He₄⁷⁺ as a chain of two pairs: a two-sided bound from Temple's inequality, with the next level bounded by Sturmians

An electron moves around these fixed nuclei, with positions (x, y, z) in bohr:
  1: charge 2 at (0, 0, −0.875)
  2: charge 2 at (0, 0, −0.375)
  3: charge 2 at (0, 0, 0.375)
  4: charge 2 at (0, 0, 0.875)
E is the ground-state energy. In atomic units, without the constant repulsion between the nuclei, H = −∇²/2 + V, where V is the sum over the nuclei of −(charge)/(distance from the nucleus). Write Δ for ∇².
A variational calculation with many Gaussians gives E ≈ −10.048 (computed). It guides the search, but the proof does not rely on it. The task is to bound E from both sides, without a basis set. Proved bounds are rounded outwards at each step, and the window comes from the printed bounds.

Let E₁ be the next level among states that are even in x, y and z, as the lowest one is. On these states (H − E)(H − E₁) ≥ 0, as no level lies between. For a trial state with mean ⟨H⟩ < E₁ and variance σ² = ⟨H²⟩ − ⟨H⟩², that gives
  ⟨H⟩ − σ²/(E₁ − ⟨H⟩) ≤ E ≤ ⟨H⟩ (Temple's inequality).
E₁ may be replaced by a proved lower bound that is still above ⟨H⟩, but not by a variational estimate, which is too high. So first bound E₁ from below.

Let T = (k² − ∇²)/2. By the Birman–Schwinger principle, H has as many levels below −k²/2 as −kT⁻¹V has eigenvalues above k. For one nucleus of charge Z, that operator's eigenvalues are Z/n, and its eigenfunctions are the Sturmians of shell n, which are hydrogen-like orbitals that all have the exponent k. Keep the shells n ≤ N on each nucleus, and raise its other eigenvalues to Z/(N + 1). In the inner product ⟨f|T|g⟩, that gives
  −kT⁻¹V ≤ C + F,
where the number C is the sum of Z/(N + 1) over the nuclei, and F is the sum of Z(1/n − 1/(N + 1)) times the projection on each shell that is kept. F has finite rank, so its eigenvalues are those of a small matrix of the Sturmians' overlaps. These are polynomials times exponentials, such as (1 + kR) exp(−kR) for two 1s Sturmians a distance R apart. If C plus F's second largest eigenvalue on these states is at most k, then E₁ ≥ −k²/2. Each step tries one more shell on each group of nuclei, up to N = 3, and keeps the best if it gains enough. Here are the smallest such k, rounded up, as shells are added, where N is listed for the groups of nuclei {1, 4} and {2, 3}:
  N | size of the matrix | C | k | F's two largest eigenvalues | −k²/2, rounded down
  1, 1 | 2 | 4.000 | 4.73 | 1.408, 0.726 | −11.2
  2, 1 | 4 | 3.333 | 4.28 | 1.794, 0.946 | −9.2 (kept)
  1, 2 | 4 | 3.333 | 4.3 | 1.881, 0.962 | −9.3
  3, 1 | 8 | 3.000 | 4.12 | 2.039, 1.114 | −8.5
  2, 2 | 6 | 2.667 | 3.85 | 2.343, 1.175 | −7.5 (kept)
  3, 2 | 10 | 2.333 | 3.67 | 2.662, 1.332 | −6.8 (kept)
  2, 3 | 10 | 2.333 | 3.68 | 2.714, 1.339 | −6.8
  3, 3 | 14 | 2.000 | 3.5 | 3.056, 1.495 | −6.2 (kept)
At k = 3.5, the condition was verified in interval arithmetic, which proves E₁ ≥ −6.2.

Terms that are alike share a coefficient, and are written as sums:
  Σ is over all the nuclei
  Σ_A is over nuclei 1 and 4
  Σ_B is over nuclei 2 and 3
  Σ_K is over the pairs (1, 2) and (4, 3), 0.50 apart
  Σ_L is over the pair (2, 3), 0.75 apart
Inside a sum, a is the electron's distance from the first nucleus and b from the second. So |∇a| = 1 and Δa = 2/a, and c = ∇a·∇b is the cosine of the angle between the directions to the two nuclei. Also r² = x² + y² + z².

Now take ψ = P, with P a combination of Slater-like functions, so that Hψ = VP − ΔP/2. The variance is the mean square of Hψ/ψ − ⟨H⟩, the deviation of the local energy. The tables of regions show where that is large, but do not steer the search. Each round scans a fixed list of functions, with exponents and constants sized from the variational calculation, skipping any that are nearly combinations of those in use. Of the candidates that do not raise ⟨H⟩ too far, it keeps the one that gives the least σ². The others shown are sampled afterwards, favouring a low σ² or ⟨H⟩ but leaving out near-ties with the one kept. These rounds are only computed, and the last state is then treated rigorously.

Using the computed E, draw an exponent at random near 0.9√(−2E), and round it. Start with equal orbitals on all the nuclei, P = Σ(exp(−3.9a)).
Then ⟨H⟩ ≈ −9.5 and σ² ≈ 18. Temple's correction is about 18/3.3 ≈ 5.5.

Round 1. The variance comes from these regions:
  region | probability | share of σ² | mean deviation there
  within 0.2 of nucleus 1 or 4 | 9% | 52% | 6
  within 0.2 of nucleus 2 or 3 | 10% | 35% | 3
  in between | 80% | 13% | −1.1
  over 1 from every nucleus | 1% | under 0.5% | −0.5
Some of the candidates have these Laplacians:
  f = Σ_K(a² exp(−3.9b)), Δf = Σ_K((6 − 7.8a²/b + 15.21a² − 15.6ac) exp(−3.9b)).
  f = Σ_L((a + b) exp(−1.95a − 1.95b)), Δf = Σ_L((2/a − 3.9(a + b)/a + 2/b − 3.9(a + b)/b − 7.8(1 + c) + 7.605(1 + c)(a + b)) exp(−1.95a − 1.95b)).
  f = Σ_L((a − b) exp(−3.9a) + (b − a) exp(−3.9b)), Δf = Σ_L((2/a − 7.8(a − b)/a − 2/b + 7.8(c − 1) + 15.21(a − b)) exp(−3.9a) + (−2/a + 2/b − 7.8(b − a)/b + 7.8(c − 1) + 15.21(b − a)) exp(−3.9b)).
  f = Σ_L(exp(−1.95a − 1.95b)), Δf = Σ_L((−3.9/a − 3.9/b + 7.605(1 + c)) exp(−1.95a − 1.95b)).
  f = exp(−3.9√(0.5 + r²)), Δf = (15.21r²/(0.5 + r²) + 3.9r²/((0.5 + r²)√(0.5 + r²)) − 11.7/√(0.5 + r²)) exp(−3.9√(0.5 + r²)).
With the coefficients that minimize σ² for each of the 81 candidates, the results include:
  function | its coefficient | ⟨H⟩ | σ²
  Σ_K(a² exp(−3.9b)) | 3.5 | −9.68 | 8.36
  Σ_L((a + b) exp(−1.95a − 1.95b)) | 5.6 | −9.91 | 1.76
  Σ_L((a − b) exp(−3.9a) + (b − a) exp(−3.9b)) | 0.34 | −9.54 | 15.7
  Σ_L(exp(−1.95a − 1.95b)) | 10 | −9.81 | 3.57
  exp(−3.9√(0.5 + r²)) | 16 | −9.92 | 2.57
Keep Σ_L((a + b) exp(−1.95a − 1.95b)). Rounded, P = Σ(exp(−3.9a)) + 6 Σ_L((a + b) exp(−1.95a − 1.95b)).
Then ⟨H⟩ ≈ −9.90 and σ² ≈ 1.8. Temple's correction is about 1.8/3.7 ≈ 0.49.

Round 2. The variance comes from these regions:
  region | probability | share of σ² | mean deviation there
  within 0.2 of nucleus 1 or 4 | 3% | 20% | 0.4
  within 0.2 of nucleus 2 or 3 | 7% | 15% | −1.8
  in between | 86% | 58% | 0.1
  over 1 from every nucleus | 4% | 7% | 1.7
Some of the candidates have these Laplacians:
  f = Σ_B(a² exp(−3.9a)), Δf = Σ_B((6 − 23.4a + 15.21a²) exp(−3.9a)).
  f = Σ_K((a² − b²) exp(−6a)), Δf = Σ_K((−36a + 12b²/a + 36a² − 36b² + 24bc) exp(−6a)).
  f = Σ_K((a − b) exp(−3.9a)), Δf = Σ_K((2/a − 7.8(a − b)/a − 2/b + 7.8(c − 1) + 15.21(a − b)) exp(−3.9a)).
  f = Σ_K(exp(−1.95a − 1.95b)), Δf = Σ_K((−3.9/a − 3.9/b + 7.605(1 + c)) exp(−1.95a − 1.95b)).
With the coefficients that minimize σ² for each of the 80 candidates, the results include:
  function | its coefficient | ⟨H⟩ | σ²
  Σ_B(a² exp(−3.9a)) | −3.5 | −9.984 | 1.16
  Σ_K((a² − b²) exp(−6a)) | 1.1 | −9.967 | 0.927
  Σ_K((a − b) exp(−3.9a)) | 0.61 | −9.973 | 0.871
  Σ_K(exp(−1.95a − 1.95b)) | 2.8 | −9.955 | 0.981
Keep Σ_K((a − b) exp(−3.9a)). Rounded, P = Σ(exp(−3.9a)) + 4 Σ_L((a + b) exp(−1.95a − 1.95b)) + 0.6 Σ_K((a − b) exp(−3.9a)).
Then ⟨H⟩ ≈ −9.96 and σ² ≈ 0.88. Temple's correction is about 0.88/3.8 ≈ 0.23.

Round 3. The variance comes from these regions:
  region | probability | share of σ² | mean deviation there
  within 0.2 of nucleus 1 or 4 | 3% | 2% | −0.8
  within 0.2 of nucleus 2 or 3 | 8% | 20% | −0.5
  in between | 85% | 68% | within ±0.05
  over 1 from every nucleus | 4% | 10% | 1.6
Some of the candidates have these Laplacians:
  f = Σ_K((a + b)² exp(−1.95a − 1.95b)), Δf = Σ_K((4(a + b)/a − 3.9(a + b)²/a + 4(a + b)/b − 3.9(a + b)²/b + 4(1 + c) − 15.6(1 + c)(a + b) + 7.605(1 + c)(a + b)²) exp(−1.95a − 1.95b)).
  f = Σ_L(ab exp(−5a − 5b)), Δf = Σ_L((2a/b + 2b/a − 10a(2 + c) − 10b(2 + c) + 2c + 50ab(1 + c)) exp(−5a − 5b)).
  f = Σ_A(exp(−3.9a)/(0.5 + a)), Δf = Σ_A((−7.8/(a(0.5 + a)) + 15.21/(0.5 + a) − 2/(a(0.5 + a)²) + 7.8/(0.5 + a)² + 2/(0.5 + a)³) exp(−3.9a)).
  f = Σ_L(ab exp(−3a − 3b)), Δf = Σ_L((2a/b + 2b/a − 6a(2 + c) − 6b(2 + c) + 2c + 18ab(1 + c)) exp(−3a − 3b)).
With the coefficients that minimize σ² for each of the 79 candidates, the results include:
  function | its coefficient | ⟨H⟩ | σ²
  Σ_K((a + b)² exp(−1.95a − 1.95b)) | −0.38 | −9.994 | 0.703
  Σ_L(exp(−3.9b)/(2 + a) + exp(−3.9a)/(2 + b)) | −0.55 | −9.974 | 0.812
  Σ_L(ab exp(−5a − 5b)) | 57 | −10.035 | 0.219
  Σ_A(exp(−3.9a)/(0.5 + a)) | 0.12 | −9.978 | 0.805
  Σ_L(ab exp(−3a − 3b)) | 15 | −10.035 | 0.308
Keep Σ_L(ab exp(−5a − 5b)). Rounded, P = Σ(exp(−3.9a)) + 2 Σ_L((a + b) exp(−1.95a − 1.95b)) + 0.7 Σ_K((a − b) exp(−3.9a)) + 60 Σ_L(ab exp(−5a − 5b)).
Then ⟨H⟩ ≈ −10.035 and σ² ≈ 0.23. Temple's correction is about 0.23/3.8 ≈ 0.061.

Round 4. The variance comes from these regions:
  region | probability | share of σ² | mean deviation there
  within 0.2 of nucleus 1 or 4 | 3% | 3% | 0.22
  within 0.2 of nucleus 2 or 3 | 10% | 38% | 0.2
  in between | 85% | 45% | −0.06
  over 1 from every nucleus | 2% | 14% | 1.1
Some of the candidates have these Laplacians:
  f = Σ_K((b² − a²) exp(−6b)), Δf = Σ_K((12a²/b − 36b − 36a² + 24ac + 36b²) exp(−6b)).
  f = Σ_L(ab exp(−1.95a − 1.95b)), Δf = Σ_L((2a/b + 2b/a − 3.9a(2 + c) − 3.9b(2 + c) + 2c + 7.605ab(1 + c)) exp(−1.95a − 1.95b)).
  f = Σ_L((a² − b²) exp(−6a) + (b² − a²) exp(−6b)), Δf = Σ_L((−36a + 12b²/a + 36a² − 36b² + 24bc) exp(−6a) + (12a²/b − 36b − 36a² + 24ac + 36b²) exp(−6b)).
  f = Σ_L((a − b)² exp(−1.95a − 1.95b)), Δf = Σ_L((4(a − b)/a − 3.9(a − b)²/a − 4(a − b)/b − 3.9(a − b)²/b + 4(1 − c) + 7.605(1 + c)(a − b)²) exp(−1.95a − 1.95b)).
With the coefficients that minimize σ² for each of the 78 candidates, the results include:
  function | its coefficient | ⟨H⟩ | σ²
  Σ_L(ab exp(−3a − 3b)) | 7.4 | −10.042 | 0.165
  Σ_L((a − b) exp(−3.9a) + (b − a) exp(−3.9b)) | 0.21 | −10.036 | 0.160
  Σ_K((b² − a²) exp(−6b)) | no gain (meaning under about 1%)
  Σ_L(ab exp(−1.95a − 1.95b)) | −0.94 | −10.037 | 0.206
  Σ_L((a² − b²) exp(−6a) + (b² − a²) exp(−6b)) | 0.22 | −10.037 | 0.142
  Σ_L((a − b)² exp(−1.95a − 1.95b)) | −0.61 | −10.035 | 0.206
Keep Σ_L((a² − b²) exp(−6a) + (b² − a²) exp(−6b)). Rounded, P = Σ(exp(−3.9a)) + 1.6 Σ_L((a + b) exp(−1.95a − 1.95b)) + 0.8 Σ_K((a − b) exp(−3.9a)) + 40 Σ_L(ab exp(−5a − 5b)) + 0.2 Σ_L((a² − b²) exp(−6a) + (b² − a²) exp(−6b)).
Then ⟨H⟩ ≈ −10.038 and σ² ≈ 0.15. Temple's correction is about 0.15/3.8 ≈ 0.039.

Round 5. The variance comes from these regions:
  region | probability | share of σ² | mean deviation there
  within 0.2 of nucleus 1 or 4 | 3% | 23% | 0.3
  within 0.2 of nucleus 2 or 3 | 10% | 12% | 0.16
  in between | 85% | 47% | −0.06
  over 1 from every nucleus | 2% | 18% | 1.1
Some of the candidates have these Laplacians:
  f = Σ_K(exp(−1.95a − 3.9b)), Δf = Σ_K((−3.9/a − 7.8/b + 3.8025(5 + 4c)) exp(−1.95a − 3.9b)).
  f = Σ_K(exp(−1.95a − 1.95b)/(a + b)), Δf = Σ_K((−3.9/(a(a + b)) − 3.9/(b(a + b)) + 7.605(1 + c)/(a + b) − 2/(a(a + b)²) − 2/(b(a + b)²) + 7.8(1 + c)/(a + b)² + 4(1 + c)/(a + b)³) exp(−1.95a − 1.95b)).
  f = Σ_B(exp(−3.9a)/(2 + a)), Δf = Σ_B((−7.8/(a(2 + a)) + 15.21/(2 + a) − 2/(a(2 + a)²) + 7.8/(2 + a)² + 2/(2 + a)³) exp(−3.9a)).
  f = Σ_L((a + b)² exp(−1.95a − 1.95b)), Δf = Σ_L((4(a + b)/a − 3.9(a + b)²/a + 4(a + b)/b − 3.9(a + b)²/b + 4(1 + c) − 15.6(1 + c)(a + b) + 7.605(1 + c)(a + b)²) exp(−1.95a − 1.95b)).
  f = Σ_B(a³ exp(−3.9a)), Δf = Σ_B((12a − 31.2a² + 15.21a³) exp(−3.9a)).
With the coefficients that minimize σ² for each of the 77 candidates, the results include:
  function | its coefficient | ⟨H⟩ | σ²
  Σ_K(exp(−1.95a − 3.9b)) | 0.11 | −10.0370 | 0.140
  Σ_K(exp(−1.95a − 1.95b)/(a + b)) | no gain
  Σ_B(exp(−3.9a)/(2 + a)) | no gain
  Σ_L((a + b)² exp(−1.95a − 1.95b)) | −0.42 | −10.0434 | 0.0976
  Σ_B(a³ exp(−3.9a)) | −0.50 | −10.0455 | 0.0702
Keep Σ_B(a³ exp(−3.9a)). Rounded, P = Σ(exp(−3.9a)) + 2 Σ_L((a + b) exp(−1.95a − 1.95b)) + 0.77 Σ_K((a − b) exp(−3.9a)) + 33 Σ_L(ab exp(−5a − 5b)) + 0.22 Σ_L((a² − b²) exp(−6a) + (b² − a²) exp(−6b)) − 0.5 Σ_B(a³ exp(−3.9a)).
Then ⟨H⟩ ≈ −10.046 and σ² ≈ 0.071. Temple's correction is about 0.071/3.8 ≈ 0.019.

Round 6. The variance comes from these regions:
  region | probability | share of σ² | mean deviation there
  within 0.2 of nucleus 1 or 4 | 3% | 33% | 0.5
  within 0.2 of nucleus 2 or 3 | 10% | 16% | 0.10
  in between | 85% | 45% | −0.03
  over 1 from every nucleus | 2% | 6% | −0.1
Some of the candidates have these Laplacians:
  f = Σ_L(b² exp(−3.9a) + a² exp(−3.9b)), Δf = Σ_L((6 − 7.8b²/a + 15.21b² − 15.6bc) exp(−3.9a) + (6 − 7.8a²/b + 15.21a² − 15.6ac) exp(−3.9b)).
  f = z² exp(−6√(0.5 + r²)), Δf = (2 + 36r²z²/(0.5 + r²) + 6r²z²/((0.5 + r²)√(0.5 + r²)) − 42z²/√(0.5 + r²)) exp(−6√(0.5 + r²)).
  f = Σ_B(exp(−6a)), Δf = Σ_B((36 − 12/a) exp(−6a)).
  f = Σ_K((a² − b²) exp(−10a)), Δf = Σ_K((−60a + 20b²/a + 100a² − 100b² + 40bc) exp(−10a)).
  f = Σ_A(exp(−10a)), Δf = Σ_A((100 − 20/a) exp(−10a)).
With the coefficients that minimize σ² for each of the 76 candidates, the results include:
  function | its coefficient | ⟨H⟩ | σ²
  Σ_L(b² exp(−3.9a) + a² exp(−3.9b)) | 0.15 | −10.0457 | 0.0574
  z² exp(−6√(0.5 + r²)) | 17 | −10.0462 | 0.0576
  Σ_B(exp(−6a)) | −0.020 | −10.0457 | 0.0694
  Σ_K((a² − b²) exp(−10a)) | −0.20 | −10.0456 | 0.0473
  Σ_A(exp(−10a)) | 0.015 | −10.0455 | 0.0675
Keep Σ_K((a² − b²) exp(−10a)). Rounded, P = Σ(exp(−3.9a)) + 1.9 Σ_L((a + b) exp(−1.95a − 1.95b)) + 0.92 Σ_K((a − b) exp(−3.9a)) + 30 Σ_L(ab exp(−5a − 5b)) + 0.26 Σ_L((a² − b²) exp(−6a) + (b² − a²) exp(−6b)) − 0.45 Σ_B(a³ exp(−3.9a)) − 0.2 Σ_K((a² − b²) exp(−10a)).
Then ⟨H⟩ ≈ −10.046 and σ² ≈ 0.047. Temple's correction is about 0.047/3.8 ≈ 0.012.
One more round still finds a gain, but only six rounds were planned, so stop here.

For the last state kept, integration with interval arithmetic on boxes, with separate bounds at the nuclei and far away, gives −10.0462 ≤ ⟨H⟩ ≤ −10.0449 and σ² ≤ 0.0479. Temple's correction is at most 0.0479/3.84 ≤ 0.0125, which proves −10.0587 ≤ E ≤ −10.0449, a window of 0.014.